Particular solutions in a convex triangle

The vertices are A(0, 0), B(3, 2) and C(1, 2), anticlockwise. Enclose the lowest eigenvalues of the continuum −∇² with hard walls.

Bounds are rounded outwards (lower ones down, upper ones up), and the relative error ε is rounded up.

In polar coordinates about a corner, with θ = 0 on the next side and continuous across the polygon, write [ν] = J_ν(3.88r) sin νθ. If ν is a multiple of 180°/angle, this vanishes on both adjacent sides. The sum u of the terms below solves −∇²u = 3.88²u exactly, and is fitted to be small on the walls. Every fit starts from an accurate finite-element estimate of the level.

corner | angle | terms | r, θ at (1.2, 1.4) | value there
A | 29.74° | none | 1.844, 15.7° | 0
B | 33.69° | none | 1.897, 18.4° | 0
C | 116.57° | 2.05[1.544] + 0.09[3.088] + 0.8[4.633] + 0.02[6.177] − 0.37[7.721] | 0.6325, 45.0° | 1.000

side | u at its midpoint, corner by corner | proved bound on its size along the side
AB | 0.0016 | 0.013
BC | 0 | 7.9×10⁻¹⁴⁰
CA | 0 | 7.9×10⁻¹⁴⁰

On the disc of radius 0.4 about (1.2, 1.4), the angular mean of u is 1.000 J₀(3.88r), whose square integrates to 1.000²π×0.4²(J₀² + J₁²), with J₀ = 0.483 and J₁ = 0.565 at the rim. So ‖u‖ ≥ 0.526. Then ε = (wall maximum)√area/‖u‖ ≤ 0.013√2/0.526 ≤ 0.035, and Moler–Payne puts a level between 3.88²/(1 ± ε), in [14.5, 15.7]. It is λ₁, since finite elements prove λ₂ ≥ 25.9. Longer sums, with the wavenumber refitted, give:

terms | relative error ε | lower | upper | time
8 | 0.019 | 14.74 | 15.32 | 80 ms
16 | 4.6×10⁻⁵ | 15.0226 | 15.0241 | 0.1 s
24 | 3.8×10⁻⁷ | 15.023375 | 15.023387 | 0.2 s

With one corner left out and all 24 terms placed at the others, ε is 0.081 without C (ν = 1.544), 3.3×10⁻⁸ without A (ν = 6.051) and 3.3×10⁻⁸ without B (ν = 5.343).

Higher levels are enclosed in the same way, and numbered by finite-element bounds on their neighbours.

level | the one before ≤ | the next ≥ | ε, 24 terms | enclosure
2 | 15.1 | 35.8 | 1.7×10⁻⁶ | 26.162046 to 26.162136
3 | 26.2 | 47.3 | 5.6×10⁻⁶ | 36.35982 to 36.36023
4 | 36.4 | 49.1 | 6.3×10⁻⁶ | 48.12894 to 48.12956